Consistent marginals for the spin-½ XY two-sublattice chain with a staggered field along z

Each cell n ∈ ℤ has spins aₙ and bₙ of length ½ (ħ = 1), and

H = Σₙ [aˣₙbˣₙ + bˣₙaˣₙ₊₁ + 0.5 (aʸₙbʸₙ + bʸₙaʸₙ₊₁) + 0.1 aᶻₙ − 0.1 bᶻₙ].

Bound the ground-state energy per cell, e, by requiring a cluster's density matrix to look translation invariant.

Gaps and percentages come from the printed, rounded numbers, unless stated otherwise.

On the consecutive sites a₁, b₁, a₂, b₂ (written a₁…b₂), sharing each term equally among its copies gives

K = (1/2) (aˣ₁bˣ₁ + aˣ₂bˣ₂ + bʸ₁aʸ₂) + bˣ₁aˣ₂ + (1/4) (aʸ₁bʸ₁ + aʸ₂bʸ₂) + (1/20) (aᶻ₁ + aᶻ₂) − (1/20) (bᶻ₁ + bᶻ₂),

whose translates add up to H. The sectors of K begin at −0.57300 for even parity of the number of steps down from all spins up and −0.533 for odd. So e ≥ −0.57300 (bounds are verified and rounded outwards). Averaged over translations, the true state has the same reduced density matrix (marginal) on a₁b₁ and a₂b₂, and minimizing ⟨K⟩ under that condition raises the bound to −0.56704. To see what matters, each row below requires one more operator to have the same mean on all its copies in the cluster. Each was picked for its gain and simplicity, from up to 13 tried at that step.

operator | copies' means in the previous optimal density matrix | e ≥ | part of the full gain so far | lost if only this row is dropped (from unrounded values)
aᶻₙ | −0.20, −0.07 | −0.56935 | 61% | 5%
aˣₙbˣₙ | −0.221, −0.213 | −0.56736 | 95% | under 0.1%
bᶻₙ | 0.067, 0.103 | −0.56704 | 100% | 5%

The multipliers of these conditions add terms that cancel between translates. Rounded, they give the certificate

K′ = 0.5 aˣ₁bˣ₁ + 0.5 aˣ₂bˣ₂ + bˣ₁aˣ₂ + 0.25 aʸ₁bʸ₁ + 0.25 aʸ₂bʸ₂ + 0.5 bʸ₁aʸ₂ + 0.1 aᶻ₂ − 0.1 bᶻ₁.

The sectors of K′ begin at −0.567111 for even parity and −0.538 for odd. So e ≥ −0.56712. The last row's −0.56704 uses the multipliers before rounding, in a separate certificate.

On a₁…a₃, equal shares give −0.5638, and equal marginals on a₁b₁a₂ and a₂b₂a₃ give −0.5478.

operator | copies' means in the previous optimal density matrix | e ≥ | part of the full gain so far | lost if only this row is dropped (from unrounded values)
aᶻₙbᶻₙ | −0.135, −0.076 | −0.5590 | 30% | 2%
bᶻₙaᶻₙ₊₁ | −0.077, −0.127 | −0.5556 | 51% | 2%
aᶻₙ | −0.164, −0.086, −0.164 | −0.5539 | 62% | 43%
aˣₙbˣₙ | −0.229, −0.216 | −0.5510 | 80% | 19%
bˣₙaˣₙ₊₁ | −0.214, −0.230 | −0.5479 | 99% | 19%

Rounded, the multipliers of these conditions give

K″ = 0.2 aˣ₁bˣ₁ + 0.8 aˣ₂bˣ₂ + 0.8 bˣ₁aˣ₂ + 0.2 bˣ₂aˣ₃ + 0.25 aʸ₁bʸ₁ + 0.25 aʸ₂bʸ₂ + 0.25 bʸ₁aʸ₂ + 0.25 bʸ₂aʸ₃ + 0.1 aᶻ₂ − 0.05 bᶻ₁ − 0.05 bᶻ₂ − 0.05 aᶻ₁bᶻ₁ + 0.05 aᶻ₂bᶻ₂ + 0.05 bᶻ₁aᶻ₂ − 0.05 bᶻ₂aᶻ₃.

The sectors of K″ begin at −0.546 for even parity and −0.5486 for odd. So e ≥ −0.5486. The last row's −0.5479 uses the multipliers before rounding, and the full −0.5478 uses all the conditions, in separate certificates.

Matrix-product states of bond dimension χ give e ≤ −0.5379 (χ = 2) and −0.5385 (χ = 4 to 32). The best product state found has −0.5050, so the correlation energy is about 0.0335. The table's three lower bounds impose no condition, equal means for the terms of H, and equal marginals. The gap from the third to −0.5385 is given relative to the correlation energy.

best cluster tried of each length | states | no condition | terms of H | marginals | gap | time
a₁b₁a₂ | 8 | −0.585 | −0.585 | −0.585 | 139% | 0.2 s
a₁…b₂ | 16 | −0.57300 | −0.56704 | −0.56704 | 85% | 0.02 s
a₁…a₃ | 32 | −0.5638 | −0.5478 | −0.5478 | 28% | 0.03 s
a₁…b₃ | 64 | −0.557 | −0.5467 | −0.5467 | 24% | 0.02 s
a₁…a₄ | 128 | −0.555 | −0.5422 | −0.5421 | 11% | 0.07 s
a₁…b₄ | 256 | −0.551 | −0.5417 | −0.5417 | 9.6% | 0.6 s

Hence −0.5417 ≤ e ≤ −0.5385. The lower bound comes from the marginals on a₁…b₄, by a separate certificate that is not printed. On a₁…b₄, operators outside H add nothing to the digits of −0.5417.

uncertified mean | optimum on 4 spins | on 8 | trial state
aˣₙbˣₙ | −0.219 | −0.225 | −0.229
bˣₙaˣₙ₊₁ | −0.219 | −0.225 | −0.229
aʸₙbʸₙ | −0.112 | −0.077 | −0.067
bʸₙaʸₙ₊₁ | −0.112 | −0.077 | −0.067
aᶻₙ | −0.080 | −0.077 | −0.069
bᶻₙ | 0.080 | 0.077 | 0.069

The optimum has entropy under 0.01 bits on a₁…b₂ but 1.13 on a₁b₁, a drop that no translation-invariant state can have. On a₁…b₄ the drop is 1.2 bits.

With coefficient g on O = −aᶻₙ + bᶻₙ, equal marginals within a₁…a₄ and freshly optimized trial states with χ ≤ 16 give:

g | e ≥ | e ≤ | product state | gap | ⟨O⟩ at the optimum | in the trial state
−0.05 | −0.5360 | −0.5334 | −0.5013 | 8.1% | 0.081 | 0.068
−0.1 | −0.5421 | −0.5385 | −0.5050 | 11% | 0.163 | 0.137
−0.15 | −0.5523 | −0.5472 | −0.5113 | 14% | 0.244 | 0.210
−0.2 | −0.5665 | −0.5597 | −0.5200 | 17% | 0.324 | 0.291
−0.3 | −0.6065 | −0.5993 | −0.5450 | 13% | 0.473 | 0.498